Choosing among the T1 and T2′ conditions

Example 1: BeO at 2.15 Å (singlet), in 6-31G

BeO, with its nuclei 2.15 Å apart along z. We keep 8 electrons in 16 localized RHF/6-31G orbitals, and freeze 4 core electrons. Filled in Hartree–Fock: 1 = σ(Be–O), 2 = s(O), 3 = px(O), 4 = py(O). Empty: 5 = px(Be), 6 = py(Be), 7 = pz(Be), 8 = σ*(Be–O). Outer (empty, and beyond the valence shells): 9–12 = s, px, py, pz on Be; 13–16 = s, px, py, pz on O.

H is the Hamiltonian in these orbitals, defined by its integrals rounded to doubles, and E₀ is its lowest singlet energy, in this finite basis and not the continuum. Energies are in millihartree, measured from the Hartree–Fock energy, rounded to −89.25382 hartree. Hartree–Fock means the solution that our iterations reach, which need not be the lowest. Bounds are proved, rounding errors included, and other numbers are only computed. The bounds are rounded outwards, and the windows between them come from the printed numbers. A solve can stop short of its optimum, usually by under 0.1 millihartree, so two solves of the same program can differ slightly.

A lower bound L comes from a semidefinite program that writes H − L as a sum of squares, plus terms that vanish at this electron number and spin. The P, Q and G conditions supply the squares O†O in which O is a sum of terms a_p a_q (P), of terms a†_p a†_q (Q), or of terms a†_p a_q and a constant (G). The T2′ condition supplies (C + u)†(C + u) + (C + v)(C + v)†, whose three-body parts cancel. Here C is a sum of cubic terms a†_p a_q a_r, and u and v are sums of single annihilators. The T1 condition supplies C†C + CC† with C a sum of terms a_p a_q a_r. For a singlet, T1 and T2′ each split by the spin of C, into a doublet and a quartet part. The quartet part of T2′ has no u or v, so it is plain T2. The dual program minimizes the energy over one- and two-electron density matrices that give the vanishing terms a zero mean and no allowed square a negative one. No real state need have these relaxed density matrices. A square's mean is a quadratic form in its coefficients, so each condition says that this form's matrix has no negative eigenvalue. To write it, we normal-order the terms with respect to Hartree–Fock, and count distinct products of spin-orbital operators as orthonormal.

An upper bound comes from a trial state, for which we try two or more choices of orbitals and starting point, suggested by a rough solve with the whole T2′ doublet, and keep the most promising. Apart from the bound, we compute the state's second-order perturbation correction, from a random sample of its terms if there are too many to sum.

A selected-CI trial state of about 200,000 determinants in natural orbitals gives E₀ ≤ −213.4, and second-order perturbation theory would lower its energy by less than 0.01. P and G alone give E₀ ≥ −302.7, so the window between the bounds is 89.3 wide.

P, Q, G and the whole T2′ doublet give E₀ ≥ −217.1, a window of 3.7. With all of T1 and the T2 quartet as well, E₀ ≥ −216.8, a window of 3.4.

In full, the cubic conditions have 1360 rows (T1 doublet), 560 rows (T1 quartet), 4096 rows (T2′ doublet) and 1920 rows (T2 quartet), one for each independent cubic term. We now start again without them, and add only some at a time, chosen by where their three orbital indices lie. Each round tries several additions, and keeps the one that gains most per new row. We stop after nine rounds, or sooner if we have fewer than four additions to try, or if what is left to gain is under 3% of the rise from our first bound to the whole T2′ doublet's. The sets of orbitals are these.
set | what it holds | orbitals
occupied | the filled orbitals | 1–4
empty | the empty orbitals | 5–16
valence | the valence orbitals | 1–8
correlated | the orbitals whose occupation changes most in the trial state | 3, 8

Before trying a change, we find the lowest and the fifth-lowest eigenvalue of the enlarged matrix at the present relaxed density matrices, in thousandths. A negative eigenvalue is a violation, and any above −0.05 is shown as 0.

For each cubic condition we consider all its rows, those with a repeated index, and those with at least one, two or three indices in each set. A round's candidates are the ones that would add at least 20 rows and at least 25% to our cubic rows, with only one of each size for each condition. If there are more than nine, we make a quick estimate of the lowest eigenvalue with each, and try the six with the lowest ratio of that to √(new rows), and three others at random. We also try Q in every round until we add it.

Round 1. We try Q and 9 of the 49 candidates.
addition | new rows | lowest eigenvalue | fifth
(a) Q, in full | 256 | −363.7 | −1.6
(b) T1 doublet, at least two indices in the occupied set | 212 | −297.0 | −296.2
(c) T1 doublet, all three indices in the valence set | 168 | −353.9 | −17.0
(d) T1 doublet, a repeated index | 240 | −335.9 | −329.2
(e) T2′ doublet, all three indices in the occupied set | 64 | −317.1 | −76.9
(f) T2′ doublet, all three indices in the valence set | 512 | −398.8 | −186.3
(g) T2′ doublet, at least one index in the valence set | 3584 | −402.8 | −189.6
(h) T2 quartet, all three indices in the occupied set | 24 | −133.4 | 0
(i) T2 quartet, at least one index in the empty set | 1896 | −186.6 | −44.5
(j) T2 quartet, a repeated index | 240 | −1.1 | 0
Gains (here and below, from the unrounded bounds), largest first: (g) 85.5, (f) 53.6, (a) 50.9, (c) 38.3, (d) 36.8, (i) 27.3, (e) 26.3, (b) 26.2, (h) 8.1, (j) 0.15.
We add (e), which gives E₀ ≥ −276.4, a window of 63.0.

Round 2, with 64 rows of T2′ doublet. We try Q and 9 of the 47 candidates.
addition | new rows | lowest eigenvalue | fifth
(a) Q, in full | 256 | −180.0 | −2.7
(b) T1 doublet, at least one index in the empty set | 1340 | −180.1 | −179.8
(c) T1 doublet, all three indices in the valence set | 168 | −166.8 | −23.3
(d) T1 doublet, at least two indices in the valence set | 680 | −174.1 | −172.9
(e) T1 doublet, a repeated index | 240 | −132.4 | −98.1
(f) T2′ doublet, at least one index in the occupied set | 2304 | −208.4 | −72.7
(g) T2′ doublet, all three indices in the valence set | 448 | −196.9 | −73.0
(h) T2′ doublet, at least two indices in the correlated set | 166 | −133.3 | −19.2
(i) T2 quartet, all three indices in the valence set | 224 | −103.9 | −28.4
(j) T2 quartet, at least two indices in the valence set | 960 | −105.3 | −30.1
Gains, largest first: (f) 53.1, (b) 28.2, (g) 27.3, (a) 24.6, (d) 23.2, (j) 15.2, (c) 13.7, (i) 11.6, (e) 11.3, (h) 10.5.
We add (a), which gives E₀ ≥ −251.8, a window of 38.4.

Round 3, with 64 rows of T2′ doublet and 256 rows of Q. We try 9 of the 47 candidates.
addition | new rows | lowest eigenvalue | fifth
(a) T1 doublet, at least two indices in the occupied set | 212 | −6.2 | −1.5
(b) T1 doublet, all three indices in the valence set | 168 | −15.0 | −3.7
(c) T1 quartet, all three indices in the empty set | 220 | 0 | 0
(d) T2′ doublet, at least one index in the occupied set | 2304 | −45.5 | −19.7
(e) T2′ doublet, all three indices in the valence set | 448 | −41.9 | −18.7
(f) T2′ doublet, at least two indices in the valence set | 1984 | −48.0 | −22.8
(g) T2′ doublet, at least one index in the correlated set | 1315 | −35.0 | −11.9
(h) T2′ doublet, a repeated index | 696 | −26.2 | −2.2
(i) T2 quartet, at least one index in the empty set | 1896 | −9.3 | −4.2
Gains, largest first: (f) 30.7, (d) 28.6, (g) 13.3, (e) 7.3, (i) 7.3, (h) 3.5, (b) 0.56, (a) 0.07, (c) 0.00.
We add (e), which gives E₀ ≥ −244.5, a window of 31.1.

Round 4, with 512 rows of T2′ doublet and 256 rows of Q. We try 9 of the 39 candidates.
addition | new rows | lowest eigenvalue | fifth
(a) T1 doublet, at least one index in the occupied set | 788 | −3.5 | −2.2
(b) T1 doublet, all three indices in the empty set | 572 | 0 | 0
(c) T2′ doublet, at least two indices in the occupied set | 384 | −9.3 | −3.1
(d) T2′ doublet, at least one index in the occupied set | 1920 | −13.8 | −9.1
(e) T2′ doublet, in full | 3584 | −15.5 | −11.6
(f) T2′ doublet, at least two indices in the valence set | 1536 | −14.4 | −9.3
(g) T2′ doublet, at least one index in the valence set | 3072 | −15.5 | −11.6
(h) T2′ doublet, at least one index in the correlated set | 1056 | −9.1 | −4.2
(i) T2 quartet, a repeated index | 240 | −0.6 | 0
Gains, largest first: (e) 27.5, (g) 27.4, (d) 24.1, (f) 23.4, (h) 11.2, (c) 8.1, (a) 0.88, (i) 0.02, (b) 0.00.
We add (c), which gives E₀ ≥ −236.5, a window of 23.1.

Round 5, with 896 rows of T2′ doublet and 256 rows of Q. We try 9 of the 33 candidates.
addition | new rows | lowest eigenvalue | fifth
(a) T1 quartet, at least two indices in the valence set | 280 | −0.2 | 0
(b) T1 quartet, in full | 560 | −0.3 | 0
(c) T2′ doublet, at least one index in the occupied set | 1536 | −7.5 | −4.6
(d) T2′ doublet, in full | 3200 | −8.9 | −5.6
(e) T2′ doublet, at least two indices in the valence set | 1152 | −8.4 | −3.5
(f) T2′ doublet, at least one index in the valence set | 2688 | −8.9 | −5.5
(g) T2′ doublet, at least one index in the correlated set | 888 | −7.5 | −3.5
(h) T2 quartet, at least two indices in the occupied set | 288 | −2.1 | 0
(i) T2 quartet, at least one index in the empty set | 1896 | −2.9 | −1.5
Gains, largest first: (d) 19.4, (f) 19.3, (c) 16.0, (e) 15.4, (g) 14.8, (i) 2.9, (h) 0.62, (b) 0.01, (a) 0.00.
We add (g), which gives E₀ ≥ −221.6, a window of 8.2.

Round 6, with 1784 rows of T2′ doublet and 256 rows of Q. We try 9 of the 25 candidates.
addition | new rows | lowest eigenvalue | fifth
(a) T1 doublet, at least one index in the occupied set | 788 | −4.3 | −0.6
(b) T1 doublet, at least one index in the empty set | 1340 | −4.3 | −0.9
(c) T1 doublet, at least two indices in the valence set | 680 | −4.3 | −0.4
(d) T1 doublet, at least one index in the valence set | 1192 | −4.4 | −0.8
(e) T1 doublet, at least one index in the correlated set | 450 | −3.4 | 0
(f) T1 doublet, in full | 1360 | −4.4 | −1.0
(g) T1 quartet, at least one index in the valence set | 504 | 0 | 0
(h) T1 quartet, in full | 560 | 0 | 0
(i) T2 quartet, all three indices in the empty set | 792 | 0 | 0
Gains, largest first: (f) 0.71, (b) 0.68, (d) 0.61, (c) 0.31, (a) 0.26, (e) 0.01, (g) 0.01, (h) 0.01, (i) 0.00.
We add (f), which gives E₀ ≥ −220.9, a window of 7.5.

Round 7, with 1784 rows of T2′ doublet, 256 rows of Q and 1360 rows of T1 doublet. We try 9 of the 11 candidates.
addition | new rows | lowest eigenvalue | fifth
(a) T2′ doublet, at least one index in the occupied set | 1008 | −2.1 | −0.9
(b) T2′ doublet, all three indices in the empty set | 1304 | −0.8 | −0.6
(c) T2′ doublet, in full | 2312 | −2.6 | −1.4
(d) T2′ doublet, at least one index in the valence set | 1800 | −2.5 | −1.3
(e) T2 quartet, all three indices in the empty set | 792 | 0 | 0
(f) T2 quartet, at least two indices in the empty set | 1632 | −0.3 | −0.1
(g) T2 quartet, at least one index in the empty set | 1896 | −0.4 | −0.1
(h) T2 quartet, at least one index in the valence set | 1696 | −0.4 | −0.1
(i) T2 quartet, in full | 1920 | −0.4 | −0.1
Gains, largest first: (c) 4.0, (d) 4.0, (a) 3.3, (b) 1.3, (f) 0.01, (e) 0.00, (g) 0.00, (h) 0.00, (i) 0.00.
We add (a), which gives E₀ ≥ −217.6, a window of 4.2.

Example 2: sulfur dioxide with its O1–S and S–O3 bonds stretched to 3.20 Å, in 6-31G

The definitions and methods carry over from above, with every symbol now referring to this example.

Sulfur dioxide (O₂S, SMILES O=S=O, with its heavy atoms numbered from the left), with its O1–S and S–O3 bonds stretched from 1.43 to 3.20 Å. Its nuclei are fixed at these points, in Å:
O1 0 −2.719 0.844
S 0 0 −0.844
O3 0 2.719 0.844
We keep 18 electrons in 24 localized RHF/6-31G orbitals, and freeze 14 core electrons. Filled in Hartree–Fock: 1 = s(O1), 2 = px(O1), 3 = p(O1), 4 = s(S), 5 = py(S), 6 = pz(S), 7 = s(O3), 8 = px(O3), 9 = p(O3). Empty: 10 = p′(O1), 11 = px(S), 12 = p′(O3). Outer (empty, and beyond the valence shells): 13–16 = s, px, py, pz on O1; 17–20 = s, px, py, pz on S; 21–24 = s, px, py, pz on O3.

Energies are in millihartree, measured from the Hartree–Fock energy, rounded to −546.70958 hartree.

A selected-CI trial state of about 1 million determinants in localized orbitals gives E₀ ≤ −461.8, and second-order perturbation theory would lower its energy by 0.44. P and G alone give E₀ ≥ −796.2, so the window between the bounds is 334.4 wide.

P, Q, G and the whole T2′ doublet give E₀ ≥ −480.6, a window of 18.8. With all of T1 and the T2 quartet as well, E₀ ≥ −477.3, a window of 15.5.

In full, the cubic conditions have 4600 rows (T1 doublet), 2024 rows (T1 quartet), 13824 rows (T2′ doublet) and 6624 rows (T2 quartet), one for each independent cubic term. The sets of orbitals are these.
set | what it holds | orbitals
occupied | the filled orbitals | 1–9
O3 | the orbitals that involve O3 | 7–9, 12, 21–24
valence | the valence orbitals | 1–12
correlated | the orbitals whose occupation changes most in the trial state | 2, 3, 5, 6, 8–12, 16, 22

Round 1. We try Q and 9 of the 55 candidates.
addition | new rows | lowest eigenvalue | fifth
(a) Q, in full | 576 | −265.3 | −175.7
(b) T1 doublet, all three indices in the O3 set | 168 | −213.3 | −105.2
(c) T1 doublet, all three indices in the correlated set | 440 | −243.9 | −175.0
(d) T1 doublet, a repeated index | 552 | −256.3 | −255.9
(e) T1 quartet, at least one index in the O3 set | 1464 | −148.2 | −81.2
(f) T1 quartet, all three indices in the correlated set | 165 | −145.7 | −21.2
(g) T2′ doublet, all three indices in the occupied set | 729 | −262.5 | −235.2
(h) T2′ doublet, all three indices in the O3 set | 512 | −299.2 | −162.7
(i) T2′ doublet, at least one index in the valence set | 12096 | −367.2 | −336.6
(j) T2 quartet, in full | 6624 | −171.9 | −153.3
Gains (here and below, from the unrounded bounds), largest first: (i) 314, (a) 243, (d) 135, (g) 131, (c) 126, (h) 102, (b) 85.2, (j) 14.4, (e) 0.93, (f) 0.50.
We add (b), which gives E₀ ≥ −711.0, a window of 249.2.

Round 2, with 168 rows of T1 doublet. We try Q and 9 of the 54 candidates.
addition | new rows | lowest eigenvalue | fifth
(a) Q, in full | 576 | −291.1 | −177.3
(b) T1 doublet, all three indices in the correlated set | 420 | −269.1 | −207.4
(c) T1 doublet, at least two indices in the correlated set | 1929 | −270.6 | −268.5
(d) T1 doublet, a repeated index | 496 | −277.6 | −276.6
(e) T1 quartet, at least two indices in the valence set | 1012 | −137.7 | −135.9
(f) T1 quartet, all three indices in the correlated set | 165 | −135.1 | −28.0
(g) T2′ doublet, all three indices in the occupied set | 729 | −267.4 | −226.5
(h) T2′ doublet, all three indices in the valence set | 1728 | −411.9 | −374.7
(i) T2′ doublet, all three indices in the correlated set | 1331 | −403.3 | −358.2
(j) T2 quartet, at least two indices in the valence set | 3312 | −163.2 | −145.8
Gains, largest first: (a) 159, (h) 147, (c) 92.8, (b) 84.2, (d) 83.0, (g) 78.3, (i) 10.2, (j) 8.1, (e) 1.6, (f) 0.84.
We add (a), which gives E₀ ≥ −551.6, a window of 89.8.

Round 3, with 168 rows of T1 doublet and 576 rows of Q. We try 9 of the 54 candidates.
addition | new rows | lowest eigenvalue | fifth
(a) T2′ doublet, at least two indices in the occupied set | 4374 | −147.3 | −96.3
(b) T2′ doublet, all three indices in the valence set | 1728 | −183.9 | −157.6
(c) T2′ doublet, at least two indices in the valence set | 6912 | −194.9 | −167.7
(d) T2′ doublet, all three indices in the correlated set | 1331 | −184.0 | −157.8
(e) T2′ doublet, at least two indices in the correlated set | 6050 | −193.5 | −166.8
(f) T2′ doublet, at least one index in the correlated set | 11627 | −197.6 | −170.8
(g) T2′ doublet, in full | 13824 | −198.9 | −172.0
(h) T2 quartet, all three indices in the valence set | 792 | −77.8 | −52.5
(i) T2 quartet, all three indices in the correlated set | 605 | −77.7 | −52.3
Gains, largest first: (g) 71.6, (f) 60.2, (c) 54.1, (e) 14.8, (a) 10.2, (b) 3.8, (d) 3.0, (h) 1.1, (i) 0.51.
We add (c), which gives E₀ ≥ −497.5, a window of 35.7.

Round 4, with 168 rows of T1 doublet, 576 rows of Q and 6912 rows of T2′ doublet. We try 9 of the 23 candidates.
addition | new rows | lowest eigenvalue | fifth
(a) T1 doublet, at least one index in the occupied set | 3352 | −5.8 | −4.7
(b) T1 doublet, at least two indices in the valence set | 2216 | −5.6 | −5.2
(c) T1 doublet, at least one index in the valence set | 3880 | −5.8 | −5.4
(d) T1 doublet, at least two indices in the correlated set | 1929 | −5.8 | −5.4
(e) T1 doublet, at least one index in the correlated set | 3724 | −5.8 | −5.4
(f) T2′ doublet, at least one index in the occupied set | 3888 | −4.8 | −4.2
(g) T2′ doublet, at least two indices in the O3 set | 1792 | −4.8 | −2.9
(h) T2′ doublet, at least one index in the valence set | 5184 | −5.8 | −4.9
(i) T2 quartet, in full | 6624 | −2.9 | −1.3
Gains, largest first: (h) 16.7, (f) 11.7, (g) 6.5, (c) 6.5, (e) 5.7, (a) 5.3, (b) 4.9, (d) 3.9, (i) 3.2.
We add (g), which gives E₀ ≥ −491.0, a window of 29.2.

Round 5, with 168 rows of T1 doublet, 576 rows of Q and 8704 rows of T2′ doublet. We try 9 of the 17 candidates.
addition | new rows | lowest eigenvalue | fifth
(a) T1 doublet, at least one index in the occupied set | 3352 | −5.8 | −4.6
(b) T1 doublet, at least one index in the O3 set | 3072 | −2.8 | −1.8
(c) T2′ doublet, at least one index in the occupied set | 2880 | −4.6 | −3.3
(d) T2 quartet, at least one index in the occupied set | 5049 | −9.2 | −0.7
(e) T2 quartet, at least one index in the O3 set | 4704 | −8.6 | 0
(f) T2 quartet, at least two indices in the valence set | 3312 | −9.4 | 0
(g) T2 quartet, at least one index in the valence set | 5832 | −9.4 | −0.9
(h) T2 quartet, at least two indices in the correlated set | 2893 | −9.3 | 0
(i) T2 quartet, at least one index in the correlated set | 5610 | −9.4 | −0.7
Gains, largest first: (c) 7.6, (a) 4.3, (d) 1.9, (g) 1.9, (f) 1.8, (b) 0.54, (i) 0.18, (e) 0.02, (h) 0.02.
We add (c), which gives E₀ ≥ −483.4, a window of 21.6.